A spin-7 Bose gas with collision energies 0, 9, 1, 9, 0, 0, 2, 9: bounds for all particle numbers

N bosons of spin f = 7 share one spatial mode, so each has 15 states. With n_F the number of pairs of total spin F = 0, 2, 4, 6, 8, 10, 12, 14,
H = 9 n₂ + n₄ + 9 n₆ + 2 n₁₂ + 9 n₁₄.
Bound the ground-state energy E_N for every N, and the energy per pair e = lim 2E_N/N².

Bounds are rounded outwards (lower ones down, upper ones up), and the certificate's constant and x_F terms down. Gaps and percentages come from the printed numbers, and pair fractions are rounded to sum to 1.

The energy per pair is linear in the fractions x_F of pairs with each F, and any condensate bounds it from above. In one Zeeman state the x_F are squared Clebsch–Gordan coefficients, and the energies are about 9 for |7⟩, 5.630 for |6⟩, 4.142 for |5⟩, 3.560 for |4⟩, 5.198 for |3⟩, 4.305 for |2⟩, 5.101 for |1⟩ and 4.639 for |0⟩. The lowest has x = (0, 0, 0, 0, 825/3059, 396/2185, 286/1449, 364/1035). Among all superpositions of two Zeeman states, the following have the two lowest interior minima. The state √p |5⟩ + √(1 − p) |−5⟩ has at most 4.1425 p² + 4.1425 (1 − p)² + 1.2196 p(1 − p), which is at most 2.377 at p = 1/2. The state √p |6⟩ + √(1 − p) |−4⟩ has at most (152/27) p² + 3.5600 (1 − p)² + 2.0749 p(1 − p), which is at most 2.666 at p = 0.355. Varying all 15 amplitudes gives e ≤ 2.171, with x ≈ (0.0667, 0.0002, 0.1147, 0.0058, 0.1505, 0.3231, 0.1499, 0.1891).

For k = 1, …, 14, the rank-k multipole's square, N + 2 Σ R_k(F) n_F with the 6j symbol R_k(F) = 15{7 7 F; 7 7 k}, isn't negative. So G_k = Σ R_k(F) x_F ≥ −1/(N − 1), which tends to 0. Minimizing over the x_F under such conditions bounds e from below. Start from e ≥ 0 at x₀ = 1, and each time impose the violated one that gains most. Only the closest runners-up are named, and bounds come from the unrounded minima.
1. G₁ = (−56 x₀ − 53 x₂ − 46 x₄ − 35 x₆ − 20 x₈ − x₁₀ + 22 x₁₂ + 49 x₁₄)/56 is −1 there. Imposing G₁ ≥ 0 gives e ≥ 0.086, at x₁₀ = 22/23 and x₁₂ = 1/23. In its place, G₃ (which was −1.0) would give no gain, G₅ (which was −1.0) would give no gain and G₇ (which was −1.0) would give no gain.
2. G₂ = (12376 x₀ + 10423 x₂ + 6286 x₄ + 973 x₆ − 3932 x₈ − 6269 x₁₀ − 3302 x₁₂ + 8281 x₁₄)/12376 is −0.496 there. Imposing G₂ ≥ 0 gives e ≥ 1.227, at x₀ ≈ 0.238, x₁₀ ≈ 0.148 and x₁₂ ≈ 0.614. In its place, G₆ (which was −0.30) would give 0.535, G₇ (which was −0.16) would give 0.383 and G₃ (which was −0.016) would give 0.137.
3. G₃ = (−18564 x₀ − 12867 x₂ − 2549 x₄ + 6405 x₆ + 7890 x₈ + 81 x₁₀ − 8567 x₁₂ + 8281 x₁₄)/18564 is −0.521 there. Imposing G₃ ≥ 0 gives e ≥ 2.014, at x₀ ≈ 0.148, x₈ ≈ 0.108, x₁₀ ≈ 0.520 and x₁₄ ≈ 0.224. In its place, G₁₁ (which was −0.22) would give 1.884.
4. G₁₃ ≈ −x₀ − 0.0956 x₂ + 0.4796 x₄ + 0.2767 x₆ + 0.0569 x₈ + 0.0045 x₁₀ + 0.0001 x₁₂ + 4×10⁻⁷ x₁₄ is −0.140 there. Imposing G₁₃ ≥ 0 gives e ≥ 2.116, at x₀ ≈ 0.062, x₄ ≈ 0.084, x₈ ≈ 0.371, x₁₂ ≈ 0.331 and x₁₄ ≈ 0.152. In its place, G₅ (which was −0.13) would give 2.086.
5. G₅ ≈ −x₀ − 0.2982 x₂ + 0.404 x₄ + 0.1767 x₆ − 0.3576 x₈ + 0.0529 x₁₀ + 0.2112 x₁₂ + 0.1291 x₁₄ is −0.071 there. Imposing G₅ ≥ 0 gives e ≥ 2.116, at x₀ ≈ 0.067, x₄ ≈ 0.118, x₈ ≈ 0.150, x₁₀ ≈ 0.330, x₁₂ ≈ 0.145 and x₁₄ ≈ 0.190. In its place, G₉ (which was −0.14) would give 2.116.
All 14 now hold. As Σ x_F = 1,
9 x₂ + x₄ + 9 x₆ + 2 x₁₂ + 9 x₁₄ ≥ 2.1164 + 4.066 G₁ + 4.055 G₂ + 1.372 G₃ + 0.7295 G₁₃ + 0.004224 G₅ + 8.3386 x₂ + 8.43 x₆,
so for every N, 2.1164 N(N − 1) − 10.226724 N ≤ 2E_N ≤ 2.171 N(N − 1). This certificate is rounded.

Unrounded, the best condensate has, for k ≤ 8, G₁ ≈ 0, G₂ ≈ 0.00063, G₃ ≈ 0, G₄ ≈ 0.19, G₅ ≈ 0, G₆ ≈ 0.0067, G₇ ≈ 0, G₈ ≈ 0.13. With its energy rounded up to 2.171, the excess of 0.0546 over 2.1164 comes from the certificate's terms (multiplier times value in the unrounded state), led by 8.43·0.00583 for x₆ (90%), 4.055·0.000631 for G₂ (5%) and 8.3386·0.000210 for x₂ (3%). The other 2% is rounding.

Any q of the bosons have at least the q-particle ground energy, so that energy per pair also bounds e. It can be taken for the plain H, or after subtracting the best multiples of the G_k.
q | levels | e ≥, plain | e ≥, with G_k | gap | time
2 | 8 | 0.000 | 2.116 | 3.0% | 1 ms
3 | 32 | 0.315 | 2.116 | 3.0% | 0.1 s
4 | 126 | 0.715 | 2.116 | 3.0% | 0.5 s
Gaps are shares of 241/60 − 2.171, the gain over the mean pair energy. So 2.116 ≤ e ≤ 2.171. With the energy capped at that upper bound, the linear program proves that the optimal condensate has 0.049 ≤ x₀ and a spin per boson, √(56 G₁), of at most 0.87.

At finite N, the bounds on E_N are:
N | ≥ (same certificate) | ≥ (linear program at this N) | ≤ (diagonalization) | ≤ (condensate)
4 | −7.8 | 0.0 | 4.3 | 13.1
5 | −4.5 | 0.0 | 9.7 | 21.8
6 | 1.0 | 2.7 | 16.7 | 32.6
8 | 18.3 | 18.5 | 39.7 | 60.8